Lowest level of a polyomino of 13 squares with attractive walls

· · A B C · ·
· · D E F · ·
G H I J K L M

In the union of these 13 unit squares, a particle has the energy ∫|∇ψ|² + ∮αψ², so that ∂ψ/∂n + αψ = 0 on the boundary. Here α = −1.5 on every wall. Bound the lowest eigenvalue λ, in the continuum. How does λ respond to a change of one wall?

Bounds are rounded outwards (lower ones down, upper ones up). Gaps come from the printed bounds.

A constant ψ gives λ ≤ (−1.5×20)/13 = −30/13. Along a straight run of squares, the energy per unit probability is at least the lowest level of an interval with the same length and end coefficients.

direction | runs | length | α at the ends | level ≥
along x | ABC, DEF | 3 | −1.5, −1.5 | −2.3431
along x | GHIJKLM | 7 | −1.5, −1.5 | −2.2503
along y | ADI, BEJ, CFK | 3 | −1.5, −1.5 | −2.3431
along y | G, H, L, M | 1 | −1.5, −1.5 | −3.9219

No square's two runs are cheaper than G's, so slicing gives λ ≥ −6.1722.

From above, try a piecewise bilinear ψ with these corner values:

 ·  ·  0  0  0  0  ·  ·
 ·  ·  0  0  0  0  ·  ·
19  4  0  0  0  0  4 19
19  4  1  0  0  1  4 19

Summed over A to M, ∫|∇ψ|² = (0 + 0 + 0 + 0 + 0 + 0 + 1350 + 76 + 4 + 0 + 4 + 76 + 1350)/6 = 1430/3 and ∫ψ² = (0 + 0 + 0 + 0 + 0 + 0 + 5436 + 220 + 4 + 0 + 4 + 220 + 5436)/36 = 2830/9. The integral of ψ² is 4054/3 where α = −1.5. So λ ≤ −13953/2830 ≤ −4.930.

Hersch's method gives each shared edge its own number p, and adds p∫ψ² over that edge to the energy on one side and −p∫ψ² on the other, which changes nothing in total. Each square then separates into intervals with these Robin coefficients at their ends (α at walls), and λ is at least the lowest square's level. The table gives each interval's two coefficients and its ground state, with rounded constants and coordinates measured within the square, and adds up the exact levels, each rounded down.

square | x ends: ground state | y ends: ground state | level ≥
A | (−1.5, 0.981): cosh(1.53(1−x) + 0.76) | (−1.44, −1.5): cosh(1.96y − 0.94) | −2.3442 − 3.8243 = −6.1685
B | (−0.981, −0.981): cosh(1.53x − 0.76) | (−1.449, −1.5): cosh(1.96y − 0.95) | −2.3288 − 3.8385 = −6.1673
C | (0.981, −1.5): cosh(1.53x + 0.76) | (−1.44, −1.5): cosh(1.96y − 0.94) | −2.3442 − 3.8243 = −6.1685
D | (−1.5, 1.515): sinh(1.50(1−x) + 2.6) | (−1.968, 1.44): cosh(1.98(1−y) + 0.92) | −2.2477 − 3.9200 = −6.1677
E | (−1.515, −1.515): cosh(1.99x − 1.0) | (−1.48, 1.449): cosh(1.48(1−y) + 2.2) | −3.9724 − 2.1955 = −6.1679
F | (1.515, −1.5): sinh(1.50x + 2.6) | (−1.968, 1.44): cosh(1.98(1−y) + 0.92) | −2.2477 − 3.9200 = −6.1677
G | (−1.5, 1.52): sinh(1.50(1−x) + 2.5) | (−1.5, −1.5): cosh(1.98y − 0.99) | −2.2469 − 3.9219 = −6.1688
H | (−1.52, 1.985): sinh(1.50(1−x) + 0.98) | (−1.5, −1.5): cosh(1.98y − 0.99) | −2.2470 − 3.9219 = −6.1689
I | (−1.985, 1.498): cosh(2.00(1−x) + 0.97) | (−1.5, 1.968): sinh(1.48(1−y) + 0.98) | −3.9820 − 2.1844 = −6.1664
J | (−1.498, −1.498): cosh(1.98x − 0.99) | (−1.5, 1.48): cosh(1.50(1−y) + 2.5) | −3.9152 − 2.2532 = −6.1684
K | (1.498, −1.985): cosh(2.00x + 0.97) | (−1.5, 1.968): sinh(1.48(1−y) + 0.98) | −3.9820 − 2.1844 = −6.1664
L | (1.985, −1.52): sinh(1.50x + 0.98) | (−1.5, −1.5): cosh(1.98y − 0.99) | −2.2470 − 3.9219 = −6.1689
M | (1.52, −1.5): sinh(1.50x + 2.5) | (−1.5, −1.5): cosh(1.98y − 0.99) | −2.2469 − 3.9219 = −6.1688

Hence λ ≥ −6.1689, set by H and L. Subdividing tightens this. Each row below uses the optimal p on its grid for the lower bound, and Rayleigh–Ritz with piecewise biquadratic functions for the upper one. Graded parts grow as 1:3:5:… from both ends.

parts per side | numbers p | functions | lower | upper | gap/(−upper) | time
1 | 16 | 73 | −6.1687 | −6.1516 | 0.28% | 20 ms
2 equal | 84 | 249 | −6.1677 | −6.1647 | 0.049% | 30 ms
4 graded | 376 | 913 | −6.16718 | −6.16662 | 0.0091% | 60 ms
8 graded | 1584 | 3489 | −6.167043 | −6.166963 | 0.0013% | 0.2 s
16 graded | 6496 | 13633 | −6.167006 | −6.166989 | 0.00028% | 0.8 s

With a single wall changed, the same two methods give these enclosures of λ, for seven of the eight walls.

wall | α | lower | upper
left of G | −1.5 → 0 | −6.167 | −6.166
top of ABC | −1.5 → 0 | −6.168 | −6.166
right of M | −1.5 → 0 | −6.167 | −6.166
right of CF | −1.5 → 0 | −6.167 | −6.166
left of AD | −1.5 → 0 | −6.167 | −6.166
top of LM | −1.5 → 0 | −6.167 | −6.166
top of GH | −1.5 → 0 | −6.167 | −6.166